Sums of squares for the gap of a qutrit chain with a matrix-product ground state

On an infinite chain with the states |0⟩, |1⟩, |2⟩, Ω has amplitudes ⋯A(s₁)A(s₂)⋯, where
A(0) = [[1,−1], [−1,0]]
A(1) = [[1,1], [0,1]]
A(2) = [[1,1], [1,−1]]
In H = Σhᵢ, each h projects 2 adjacent sites on the kernel of their density matrix in Ω. Bound the bulk gap Δ.

All bounds are rounded outwards (lower ones down, upper ones up). The percentage width comes from the printed bounds, as does the percentage after “at least”, which is rounded down.

The entries of A(s₁)A(s₂) give the 2-site states that occur in Ω:
(1,1): 2|00⟩ + |01⟩ + |11⟩ + 2|12⟩ + |21⟩ + 2|22⟩
(1,2): −|00⟩ + 2|02⟩ − |10⟩ + 2|11⟩ − |20⟩ + 2|21⟩
(2,1): −|00⟩ − |01⟩ − |02⟩ − |10⟩ + |12⟩ + 2|20⟩ + |21⟩
(2,2): |00⟩ − |01⟩ − |02⟩ + |11⟩ − |12⟩ − |20⟩ + 2|22⟩
They span 4 of 9 dimensions. Products of length 2 span all 2×2 matrices and 3 sites have exactly 4 zero-energy states. So on any longer stretch those differ only by their end indices, and Ω is the infinite chain's only one. The range of h is the orthogonal complement, spanned by these vectors:
|00⟩ − |01⟩ + |02⟩ − |10⟩ − |11⟩
|00⟩ − |01⟩ + |10⟩ + |21⟩ − |22⟩
|00⟩ + |01⟩ − |02⟩ − |10⟩ − |12⟩ + |21⟩ − |22⟩
|02⟩ + |10⟩ − |11⟩ − |12⟩ + |20⟩ + |21⟩ + |22⟩
|00⟩ + |01⟩ + |02⟩ + 2|11⟩ − 2|12⟩ + 3|20⟩ − |21⟩

The transfer map E(X) = ΣA(s)XA(s)ᵀ is [[3,1,1,3], [0,0,2,0], [0,2,0,0], [2,−1,−1,2]] on X₁₁,X₁₂,X₂₁,X₂₂. From (x + 2)x(x − 2)(x − 5) = 0 its top eigenvalue is λ = 5, with left eigenvector L = diag(1, 1) and right R = diag(3, 2). The next in modulus is 2, so the correlation length is 1.09.

One site has density matrix [[8,1,−2], [1,7,3], [−2,3,10]]/25. A single mode Σₓe^(ikx)(Oₓ − ⟨O⟩)Ω is orthogonal to Ω, so Δ is at most its energy f/S, where f and S are the Fourier sums over all x of ⟨O₀†HOₓ⟩ and of the connected Cₓ = ⟨O₀†Oₓ⟩:
O | ⟨O⟩ | C₀, C₁, C₂ | f | k | S | Δ ≤
|0⟩⟨0| | 8/25 | 136/625, 31/625, 6/625 | 0.2552 + 0.05813 cos k | 0 | 218/625 | 0.899
|0⟩⟨1| | 1/25 | 174/625, 14/625, −4/625 | 0.327 + 0.0462 cos k | π/3 | 0.315 | 1.12
|0⟩⟨2| | −2/25 | 246/625, −44/625, 28/625 | 0.421 − 0.0535 cos k | π | 0.672 | 0.707
|1⟩⟨0| | 1/25 | 199/625, 14/625, −4/625 | 0.436 + 0.0417 cos k | π/3 | 0.355 | 1.29
|1⟩⟨1| | 7/25 | 126/625, 16/625, 4/625 | 0.261 − 0.0132 cos k | 0 | 514/1875 | 0.904
|1⟩⟨2| | 3/25 | 241/625, 36/625, 13/625 | 0.443 + 0.0480 cos k | 0 | 0.567 | 0.866
|2⟩⟨0| | −2/25 | 196/625, −44/625, 28/625 | 0.2693 − (209/4200) cos k | π | 0.5915 | 0.540
|2⟩⟨1| | 3/25 | 166/625, 36/625, 13/625 | 0.260 + (191/4200) cos k | 0 | 0.447 | 0.684
|2⟩⟨2| | 2/5 | 6/25, 0, 0 | 0.352 + 0.00402 cos k | π | 6/25 | 1.45
Optimizing a plane wave of one tensor B that replaces the A's on 1, 2, 3, 4, 5 sites (8, 24, 72, 216, 648 parameters, 2 s) gives Δ ≤ 0.1890, 0.1843, 0.1839, 0.1838, 0.1838 at k = 0.

Lower bounds. Let εₘ be the least nonzero level of m consecutive terms with open ends. Terms more than 1 apart commute, so their products are ≥ 0, and ‖h‖ ≤ 1. Squaring the block and adding its translates, as Knabe did, then gives Δ ≥ (mεₘ − 1)/(m − 1), which no length below makes positive. More flexibly, a semidefinite program makes Σᵢⱼhᵢhⱼ/(m − |i − j|) − γΣhᵢ/m + Y⊗1 − 1⊗Y ≥ 0 on the block, where Y acts on the excited states of m − 1 terms, within each class of strings that they connect. Over all translates Y cancels and only distant products are missing, so H² ≥ γH and Δ ≥ γ.
m | largest matrix | εₘ ≥ | unknowns in Y | γ | seconds
2 | 27 | 0.1968 | 15 | fails (≈ −0.11) | 0.01
3 | 81 | 0.2152 | 276 | 0.159 | 0.1
4 | 243 | 0.1994 | 3003 | 0.1796 | 9

What mattered at m = 3. Each version of that inequality is limited by a worst block state (uncertified), whose products at distance 0, 1, … add up to about the best γ, in units of its energy. With Y = 0 it has 28, 50, 22% of its energy on successive terms, whereas Y forces equal shares.
version | products by distance | γ
Y = 0 | 1.000, −1.175, 0.010 | none
no products beyond distance 1 | 1.0000, −0.9891 | 0.0109
full | 1.000, −0.852, 0.012 | 0.159

So 0.1796 ≤ Δ ≤ 0.1838, a width of 2.3% of the upper bound. The level ε₄ exceeds Δ by at least 8.4%. A ring of 9 sites has gap 0.1838 (uncertified).